Temple and Schur bounds for Fe₂Mn₂ as a triangle with a dangling site

Sites 1, 2 are Fe³⁺ (s = 5/2); sites 3, 4 are Mn²⁺ (s = 5/2). H = Σ J Sᵢ·Sⱼ over 4 bonds (model values, cm⁻¹):
J = 10 on 1–2
J = 4 on 1–3, 2–3
J = 1 on 3–4
Bound E(S), the lowest energy of total spin S, and find the ground state's spin.

Bounds are rounded outwards (lower ones down, upper ones up), and the squared elements w and the terms of Schur's sum are rounded up. Errors and differences come from the printed numbers.

With S(…) summing spins, H is H₀ = 10 S₁·S₂ + 4 S(1,2)·S₃ plus V = S₃·S₄. If S(1,2) and S(1,2,3) have spins a and b, H₀ has Kambe's levels ε = 3 a(a+1) + 2 b(b+1) − 105. Also S₃·S₄ ≥ −(5/2)×(5/2 + 1) = −8.75.

By Weyl, a sector's nth level is at least its nth ε − 8.75; ρ is this bound for n = 2. Its first Kambe state has ⟨H⟩ = η ≥ E, where each bond of V adds J × projection factors × the dot product of the groups it joins. V's squared elements w to other states follow from 6j symbols, and only nonzero ones are listed. Temple gives E ≥ η − Σw/(ρ − η) if η < ρ. The Schur complement gives E ≥ L if L < ρ and Σ w/(ε − 8.75 − L) ≤ η − L.

S = 1, 15 multiplets: (a, b) = (1, 3/2) at ε = −91.5, (0, 5/2) at −87.5, (1, 5/2) at −81.5, (2, 3/2) at −79.5, …
  η = −91.5 + 1×(7/5)×(−21/4) = −98.85, and ρ = −96.25.
  To (1, 5/2) at −81.5: w < 1.3067
  Temple: E ≥ −98.85 − 1.3067/2.6 ≥ −99.353.
  Schur: L = −99 works, as 1.3067/8.75 ≤ 0.14934 ≤ 0.15.

S = 0, 6 multiplets: (a, b) = (0, 5/2) at ε = −87.5, (1, 5/2) at −81.5, (2, 5/2) at −69.5, (3, 5/2) at −51.5, …
  η = −87.5 + 1×(−35/4) = −96.25, and ρ = −90.25.
  Every w vanishes, so E = η.

S = 2, 21 multiplets: (a, b) = (1, 3/2) at ε = −91.5, (0, 5/2) at −87.5, (2, 1/2) at −85.5, (1, 5/2) at −81.5, …
  η = −91.5 + 1×(7/5)×(−13/4) = −96.05, and ρ = −96.25.
  To (1, 5/2) at −81.5: w = 84/25 = 3.36
  Temple fails, as η ≥ ρ.
  Schur: L = −96.581 works, as 3.36/6.331 ≤ 0.5308 ≤ 0.531.

S = 3, 24 multiplets: (a, b) = (1, 3/2) at ε = −91.5, (0, 5/2) at −87.5, (2, 1/2) at −85.5, (1, 5/2) at −81.5, …
  η = −91.5 + 1×(7/5)×(−1/4) = −91.85, and ρ = −96.25.
  To (1, 5/2) at −81.5: w = 126/25 = 5.04
  Temple fails, as η ≥ ρ.
  Schur: L = −96.251 works, as 5.04/6.001 ≤ 0.8399 ≤ 4.401. Only L < ρ stops L from rising, although V doesn't couple the first state to the second.

Diagonalization certifies −98.973502 ≤ E(1) ≤ −98.973501. Errors from that upper end, relative to η − E ≈ −98.85 + 98.973501 = 0.123501, with Schur and Ritz keeping the lowest Kambe states exactly:
  Weyl: ≥ −100.25 (1034%)
  Temple: ≥ −99.353 (307%)
  1 to 2 states: ≥ −99 (21%), ≤ −98.85 (100%)
  3 to 5 states: ≥ −98.973512 (<0.01%), ≤ −98.97316 (0.28%)
  9 states: ≥ −98.973502 (<0.01%), ≤ −98.973501 (<0.01%)
Second-order perturbation theory, −98.85 − 1.3067/10 ≈ −98.9807, is too low by 5.8% of η − E.

For other spins Weyl gives E(4) ≥ −100.25 from (1, 3/2), E(5) ≥ −96.25 from (0, 5/2), E(6) ≥ −76.25 from (1, 7/2), and no less for the rest. Schur improves that to E(4) ≥ −96.251. So S = 1 is lowest, by between −96.581 + 98.973501 = 2.392501 and −96.25 + 98.973502 = 2.723502 cm⁻¹.